A particle on a graph of seven sites and ten bonds with three leads

A particle hops with amplitude −1 along the bonds 1–2, 1–3, 2–4, 2–5, 3–4, 3–5, 4–5, 4–6, 5–6, 5–7, and along semi-infinite chains: one at site 4, one at site 6 and one at site 7. The graph's sites have energies ε, and the chains' sites 0. Is the bottom of the spectrum, E₀, a bound state below the band edge −2?
  (a) ε = (0, 0, 0, 0, 1, 0, 1)
  (b) ε = (3, 0, 2, 2, 0, 1, 3)
  (c) ε = (0, 0, 0, 0, 0, 0, 0)
  (d) ε = (0, 0, 1, 0, 0, −1, 1)

Bounds are rounded outwards (lower ones down, upper ones up). Percentages come from the rounded numbers as printed.

(a) No hopping is positive, so for any positive ψ, H minus the ratios Hψ/ψ is a sum of squares. The least ratio is therefore a lower bound, even if ψ is not normalizable. Let ψ change by a factor x with each step out along a chain, where the ratio is then −x − 1/x. With x = 4/11 and ψ = (12, 19, 19, 27, 21, 17, 6), Hψ on the graph is
  −19 − 19 = −38, −12 − 27 − 21 = −60, −12 − 27 − 21 = −60, −19 − 19 − 21 − 17 − 108/11 = −944/11, 21 − 19 − 19 − 27 − 17 − 6 = −67, −27 − 21 − 68/11 = −596/11, 6 − 21 − 24/11 = −189/11
The least ratio is −67/21 there and −137/44 outside, so E₀ ≥ −67/21 ≥ −3.1905.

For an upper bound, take x = 1/3 and ψ = (4, 6, 6, 9, 7, 6, 2). A chain at site i has the amplitudes ψᵢx, ψᵢx², …, which add ψᵢ²x²/(1 − x²) to the squared norm and −2ψᵢ²x/(1 − x²) to the energy. Over the chains Σψᵢ² = 121, so ⟨H⟩ = [−2(24 + 24 + 54 + 42 + 54 + 42 + 63 + 54 + 42 + 14) + 49 + 4 − 121·(3/4)]/[258 + 121·(1/8)] = −1382/437 ≤ −3.1624. As that is below −2, the particle binds.

Hence −3.1905 ≤ E₀ ≤ −3.1624, a gap of 2.4% of the trial state's binding energy (3.1624 − 2 = 1.1624). Numerically (uncertified) E₀ ≈ −3.1668, so the lower bound has 84% of the slack.

(b) With x = 1/2 and ψ = (5, 18, 10, 16, 24, 13, 5), Hψ is
  15 − 18 − 10 = −13, −5 − 16 − 24 = −45, 20 − 5 − 16 − 24 = −25, 32 − 18 − 10 − 24 − 13 − 8 = −41, −18 − 10 − 16 − 13 − 5 = −62, 13 − 16 − 24 − 13/2 = −67/2, 15 − 24 − 5/2 = −23/2
The least ratio is −13/5 there and −5/2 outside, so E₀ ≥ −13/5 = −2.6.

For an upper bound, take x = 1/2 and ψ = (2, 7, 4, 6, 9, 5, 2). Over the chains Σψᵢ² = 65, so ⟨H⟩ = [−2(14 + 8 + 42 + 63 + 24 + 36 + 54 + 30 + 45 + 18) + 12 + 32 + 72 + 25 + 12 − 65·(4/3)]/[215 + 65·(1/3)] = −361/142 ≤ −2.5422. As that is below −2, the particle binds.

Hence −2.6 ≤ E₀ ≤ −2.5422, a gap of 11% of the trial state's binding energy (2.5422 − 2 = 0.5422). Numerically E₀ ≈ −2.5465, so the lower bound has 93% of the slack.

(c) With x = 1/3 and ψ = (10, 17, 17, 24, 24, 16, 8), Hψ is
  −17 − 17 = −34, −10 − 24 − 24 = −58, −10 − 24 − 24 = −58, −17 − 17 − 24 − 16 − 8 = −82, −17 − 17 − 24 − 16 − 8 = −82, −24 − 24 − 16/3 = −160/3, −24 − 8/3 = −80/3
The least ratio is −41/12 there and −10/3 outside, so E₀ ≥ −41/12 ≥ −3.4167.

For an upper bound, take x = 1/3 and ψ = (3, 5, 5, 7, 7, 5, 2). Over the chains Σψᵢ² = 78, so ⟨H⟩ = [−2(15 + 15 + 35 + 35 + 35 + 35 + 49 + 35 + 35 + 14) − 78·(3/4)]/[186 + 78·(1/8)] = −886/261 ≤ −3.3946. As that is below −2, the particle binds.

Hence −3.4167 ≤ E₀ ≤ −3.3946, a gap of 1.6% of the trial state's binding energy (3.3946 − 2 = 1.3946). Numerically E₀ ≈ −3.3991, so the lower bound has 80% of the slack.

(d) With x = 1/3 and ψ = (10, 19, 15, 28, 28, 26, 7), Hψ is
  −19 − 15 = −34, −10 − 28 − 28 = −66, 15 − 10 − 28 − 28 = −51, −19 − 15 − 28 − 26 − 28/3 = −292/3, −19 − 15 − 28 − 26 − 7 = −95, −26 − 28 − 28 − 26/3 = −272/3, 7 − 28 − 7/3 = −70/3
The least ratio is −136/39 there and −10/3 outside, so E₀ ≥ −136/39 ≥ −3.4872.

For an upper bound, take x = 1/3 and ψ = (3, 6, 5, 9, 9, 8, 2). Over the chains Σψᵢ² = 149, so ⟨H⟩ = [−2(18 + 15 + 54 + 54 + 45 + 45 + 81 + 72 + 72 + 18) + 25 − 64 + 4 − 149·(3/4)]/[300 + 149·(1/8)] = −8758/2549 ≤ −3.4358. As that is below −2, the particle binds.

Hence −3.4872 ≤ E₀ ≤ −3.4358, a gap of 3.6% of the trial state's binding energy (3.4358 − 2 = 1.4358). Numerically E₀ ≈ −3.4398, so the lower bound has 92% of the slack.